Ground-space overlaps and the gap of an anisotropic spin-½ ladder with an exact ground state

On an infinite chain with the rung singlet |s⟩ and the rung triplets |+⟩, |0⟩, |−⟩, Ω has amplitudes ⋯A(s₁)A(s₂)⋯, where
A(s) = [[5,0], [0,5]]
A(+) = [[0,2], [0,0]]
A(0) = [[4,0], [0,−4]]
A(−) = [[0,0], [−1,0]]
In H = Σhᵢ, each h projects 2 adjacent sites on the kernel of their density matrix in Ω. Bound the bulk gap Δ.

All bounds are rounded outwards (lower ones down, upper ones up). Percentages come from the printed bounds.

The entries of A(s₁)A(s₂) give the 2-site states that occur in Ω:
(1,1): 25|ss⟩ + 20|s0⟩ − 2|+−⟩ + 20|0s⟩ + 16|00⟩
(1,2): 10|s+⟩ + 10|+s⟩ − 8|+0⟩ + 8|0+⟩
(2,1): −5|s−⟩ + 4|0−⟩ − 5|−s⟩ − 4|−0⟩
(2,2): 25|ss⟩ − 20|s0⟩ − 20|0s⟩ + 16|00⟩ − 2|−+⟩
They span 4 of 16 dimensions. Products of length 1 span all 2×2 matrices and 2 sites have exactly 4 zero-energy states. So on any longer stretch those differ only by their end indices, and Ω is the infinite chain's only one.

Lower bounds. Let εₘ be the least nonzero level of m consecutive terms with open ends. Terms more than 1 apart commute, so their products are ≥ 0, and ‖h‖ ≤ 1. Squaring the block and adding its translates, as Knabe did, then gives Δ ≥ (mεₘ − 1)/(m − 1). A semidefinite program also finds a γ for which H² − γH splits into positive m-term pieces and positive distant products, so Δ ≥ γ.
m | largest matrix | εₘ ≥ | Knabe | unknowns in the program | γ | seconds
2 | 20 | 0.5023 | 0.0046 | 24 | 0.004698 | 0.05
3 | 70 | 0.2962 | none | 425 | 0.0047386 | 0.2
4 | 252 | 0.1948 | none | – | not run | 0.1
5 | 924 | 0.1380 | none | – | not run | 2

The transfer map E(X) = ΣA(s)XA(s)ᵀ is [[41,4], [1,41]] on X₁₁,X₂₂ and 9 on X₁₂ (likewise transposed). From (x − 9)²(x − 39)(x − 43) = 0 its top eigenvalue is λ = 43, with left eigenvector L = diag(1, 2) and right R = diag(2, 1). The next in modulus is 39, so the correlation length is 10.2.

Inner products of n-site ground states are entries of Eⁿ, here block by block:
E²: [[1685,328], [82,1685]]; 81
E³: [[69413,20188], [5047,69413]]; 729
They fix δ = ‖G_XY G_YZ − G_XYZ‖, where G projects on the zero-energy states of adjacent stretches X, Y, Z. Following Fannes, Nachtergaele and Werner, cover the chain by blocks XY of m terms, s = |X| = |Z| sites apart. Each is at least εₘ(1 − G), and those projectors add up to an operator with gap at least 1 − 2δ. Averaging over the s placements gives Δ ≥ (s/m)εₘ(1 − 2δ):
2+1+2 sites: δ ≤ 0.662, no bound
2+2+2 sites: δ ≤ 0.491, Δ ≥ (2/3)·0.2962·0.018 ≥ 0.00355
3+2+3 sites: δ ≤ 0.586, no bound
3+3+3 sites: δ ≤ 0.48, Δ ≥ (3/5)·0.1380·0.04 ≥ 0.00331
Nachtergaele's martingale method instead sorts an excitation by the leftmost site Z at which it leaves the ground space. If YZ has n sites and m terms, X is infinite and δ√n < 1, then Δ ≥ εₘ(1 − δ√n)²/m:
∞+2+1 sites: δ ≤ 0.521, δ√3 ≤ 0.903, Δ ≥ 0.5023·0.097²/2 ≥ 0.00236
∞+3+1 sites: δ ≤ 0.427, δ√4 ≤ 0.854, Δ ≥ 0.2962·0.146²/3 ≥ 0.00210
∞+4+1 sites: δ ≤ 0.361, δ√5 ≤ 0.808, Δ ≥ 0.1948·0.192²/4 ≥ 0.00179
∞+5+1 sites: δ ≤ 0.312, δ√6 ≤ 0.765, Δ ≥ 0.1380·0.235²/5 ≥ 0.00152

One site has density matrix [[25,0,0,0], [0,1,0,0], [0,0,16,0], [0,0,0,1]]/43. A single mode Σₓe^(ikx)(Oₓ − ⟨O⟩)Ω is orthogonal to Ω, so Δ is at most its energy f/S, where f and S are the Fourier sums over all x of ⟨O₀†HOₓ⟩ and of the connected Cₓ = ⟨O₀†Oₓ⟩. Cₓ and S come from unrounded values. The 9 best distinct bounds from Sᶻ and the |s⟩⟨t|, with k the best multiple of π/2 or π/3 for each O:
O | ⟨O⟩ | C₀, C₁, C₂ | f | k | S | Δ ≤
Sᶻ | 0 | 2/43, −4/1849, −0.00196 | 0.0487 − 0.0487 cos k | π/3 | 82/1693 | 0.503
|s⟩⟨s| | 25/43 | 450/1849, 0, 0 | 0.452 − 0.0348 cos k | 0 | 450/1849 | 1.72
|s⟩⟨+| | 0 | 1/43, 25/1849, 0.00283 | 0.0181 + 0.0165 cos k | 0 | 42/731 | 0.603
|s⟩⟨0| | 0 | 16/43, 400/1849, 0.196 | 0.289 − 0.00114 cos k | 0 | 216/43 | 0.0574
|+⟩⟨s| | 0 | 25/43, 25/1849, 0.00283 | 0.872 − 0.0946 cos k | 0 | 450/731 | 1.27
|+⟩⟨+| | 1/43 | 42/1849, −1/1849, −39/79507 | 0.02433 − (41/1849) cos k | 0 | 41/3698 | 0.195
|+⟩⟨0| | 0 | 16/43, −16/1849, −0.00181 | 0.558 − 0.0952 cos k | 0 | 256/731 | 1.33
|0⟩⟨s| | 0 | 25/43, 400/1849, 0.196 | 0.690 − 0.0194 cos k | 0 | 225/43 | 0.129
|0⟩⟨+| | 0 | 1/43, −16/1849, −0.00181 | 0.027585 − 0.025776 cos k | π/3 | 0.017227 | 0.854
Optimizing a plane wave of one tensor that replaces the A's on 1, 2, 3, 4 sites (12, 48, 192, 768 parameters, 3 s) gives Δ ≤ 0.0047478, 0.0047478, 0.0047478, 0.0047478 at k = 0.

So 0.0047386 ≤ Δ ≤ 0.0047478, a width of 0.19% of the upper bound. Overlapping blocks reach 75% of the upper bound, and the martingale method 50%.